Delsarte–Yudin and Cohn–Woo three-point bounds for 94 particles on the sphere S¹¹ with the Coulomb repulsion 1/r

N = 94 classical particles lie on the unit sphere in ℝ¹², and r is the chord between two. The energy E sums 1/r over all 4371 pairs, and E₀ is its minimum.

Bounds are rounded outwards (lower ones down, upper ones up). The percentages that pairs and triples leave or close come from the printed bounds, and shares of the slack are rounded so that they add up.

With t = x·y = 1 − r²/2, a pair has f(t) = 1/(2 − 2t)^(1/2). The zonal polynomials of S¹¹ are P₁ = t, P₂ = (12t² − 1)/11, P₃ = (14t³ − 3t)/11, P₄ = (224t⁴ − 84t² + 3)/143, P₅ = (288t⁵ − 160t³ + 15t)/143, … By the addition theorem, each structure factor S_k = 1 + (1/47) Σ_pairs P_k(t) is a sum of squares. For h = Σ c_k P_k,
E = 4418 c₀ − 47 h(1) + Σ_pairs (f − h) + 47 Σ_(k≥1) c_k S_k,
so E₀ ≥ 4418 c₀ − 47 h(1) if h ≤ f and c₁, c₂, … ≥ 0.

Where should h touch f? The uniform moments are ⟨t^j⟩ = 0, 1/12, 0, 1/56, 0, … If S₁ to S_m vanished, a particle's 93 partners would have Σ t^j = 94⟨t^j⟩ − 1 = −1, 41/6, −1, 19/28, −1, … up to j = m. Rule m, the Gauss or Radau quadrature for these sums, puts w partners at each root t of a polynomial. As f's derivatives are nonnegative, its Hermite interpolant there is an h ≤ f. Each has c_k ≥ 0, and proves E₀ ≥ 47 Σ w f. The last column is the rule's own 1 + Σ w P_(m+1)(t), which no real configuration can make negative. All entries are calculated from the unrounded t and w.
m | polynomial | t (w) | f(t) | lower bound | S_(m+1)
1 | 93t + 1 | −0.011 (93) | 0.7033 | 3074.2 | −7.4
2 | (t + 1)(552t − 35) | −1 (6.49), 0.063 (86.51) | 0.5000, 0.7306 | 3123.3 | −7.0
3 | 486t² + 66t − 35 | −0.345 (36.9), 0.209 (56.1) | 0.6098, 0.7950 | 3153.73 | −0.079
4 | (t + 1)(490t² + 62t − 35) | −1 (0.08), −0.338 (37.43), 0.211 (55.49) | 0.5000, 0.6113, 0.7963 | 3153.95 | 1.6
At m = 5, 28t³ + 462t² + 60t − 33 has a root outside (−1, 1). Rule 4 has S₆ = 1.7, S₇ = 0.59, S₈ = 0.85, S₉ = 1.1, S₁₀ = 1.1, and nothing negative up to k = 18, so by duality those degrees add nothing.

For an explicit h of degree 4, round the nodes to −1, −0.3, −0.3, 0.2, 0.2 (doubled where h is tangent). Calculated unrounded and shown to 5 decimals, f's divided differences are
order 0: 0.5, 0.62017, 0.62017, 0.79057, 0.79057
order 1: 0.17168, 0.23853, 0.34079, 0.49411
order 2: 0.0955, 0.20453, 0.30663
order 3: 0.09085, 0.20421
order 4: 0.09446
h = 0.5 + 0.17168(t + 1) + 0.0955(t + 1)(t + 0.3) + 0.09085(t + 1)(t + 0.3)² + 0.09446(t + 1)(t + 0.3)²(t − 0.2)
= 0.7068 + 0.35398t + 0.27582t² + 0.2231t³ + 0.09446t⁴
= 0.73148 + 0.40179 P₁ + 0.2853 P₂ + 0.17529 P₃ + 0.0603 P₄.
Here f − h = (t + 1)(t + 0.3)²(t − 0.2)² f⁽⁵⁾(ξ)/120 ≥ 0, h(1) = 1.65416 and E₀ ≥ 3153.9.

Could real particles follow rule 4? Call its shells A, B, C. The polynomials ℓ_a = Σ ℓ_ak P_k that are 1 on shell a and 0 on the others are 0.0148 + 0.1578 P₁ + 1.1429 P₂, 0.3521 − 2.1684 P₁ − 2.5205 P₂, 0.6331 + 2.0107 P₁ + 1.3776 P₂. Sums of their products would be uniform averages, so a pair in shell c, at t, would carry 94 Σ ℓ_ak ℓ_bk P_k(t)/n_k − ℓ_a(1)δ_bc − ℓ_b(1)δ_ac triangles with the other sides a and b, where n_k = 1, 12, 77 counts harmonics. The table uses the unrounded t and ℓ, and takes each triangle on one of its sides.
ab on c | Gram determinant | count
AA on A | −4 | −1.211
AB on A | −1.79 | 3.991
AC on A | −0.622 | −3.701
BB on A | −0.457 | −17.425
BC on A | −0.016 | 50.867
CC on A | −0.179 | 8.321
BB on B | 0.58 | 8.141
BC on B | 0.775 | 28.329
CC on B | 0.766 | 27.049
CC on C | 0.885 | 36.226
The count is negative for AA on A, AC on A and BB on A. The count is positive, although a negative determinant forbids the triangle, for AB on A, BC on A and CC on A.

For three distinct particles x, y, z let u = x·y, v = x·z, p = y·z − uv and q = (1 − u²)(1 − v²). The zonal polynomials of the azimuths about x become Q₀ = 1, Q₁ = p, Q₂ = (11p² − q)/10, Q₃ = (13p³ − 3pq)/10, Q₄ = (65p⁴ − 26p²q + q²)/40, Q₅ = (17p⁵ − 10p³q + pq²)/8, … Averaged over triples, M_k[i, j] = 92⟨u^i v^j Q_k⟩ + ⟨u^(i+j) (1 − u²)^k⟩ is positive semidefinite, by the same addition theorem, and the Gram determinant requires q ≥ p². A semidefinite program adds this up to total degree D, and interval arithmetic verifies its bound.
D | moments | nearest shells t (w) with w > 0.06, uncertified | lower bound | seconds
8 | 40 | −1 (0.1), −0.34 (37.4), 0.21 (55.5) | 3153.97 | 0.5
10 | 66 | −0.78 (0.2), −0.34 (35.4), −0.22 (2.3), 0.21 (55.1) | 3154.01 | 0.9
12 | 101 | −0.43 (7.2), −0.31 (30.5), 0.04 (1.3), 0.21 (54) | 3154.05 | 2.4
14 | 146 | −0.49 (1.2), −0.35 (27.1), −0.25 (9.7), 0.2 (31.2), 0.23 (23.7) | 3154.06 | 2.5
16 | 203 | −0.39 (19.1), −0.28 (18.8), 0.16 (4.1), 0.22 (50.6), 0.32 (0.3) | no gain | 13

The best of 595 numerical descents has, numerically, 25 kinds of site, with t from −0.545 to 0.397. Its verified energy gives 3154.06 ≤ E₀ ≤ 3155.25. Random positions average 3208.72, so the correlation energy (the amount that the upper bound saves) is 53.47. Pairs alone leave 2.4% of the correlation energy. Triples close 1.5% of that at D = 8, 4.6% at D = 10, 7.7% at D = 12, 8.5% at D = 14 and 8.5% at D = 16, leaving 2.2%.

At D = 12 the gain over pairs (uncertified) falls to 28% without M₁, 38% without M₂ and 24% without M₃. It stays above 95% without any one of q ≥ p², M₀, M₄ and M₅. These tests don't cover the other constraints. At D = 16, S₁ to S₆ are 0, 0, 0, 0.0051, 1.6, 1.5 in the relaxed optimum (where 0 means under 10⁻⁴) and 1.6×10⁻⁹, 0.00052, 0.0096, 0.21, 1.6, 1.3 in the trial. On the trial, the certificate's slack comes from M₃ (57%), penalized triangles (19%), M₄ (10%), M₂ (9%) and smaller terms (5%). No pair's slack can exceed the gap, so interval bounds on it show that a ground state has every r ≥ 0.19.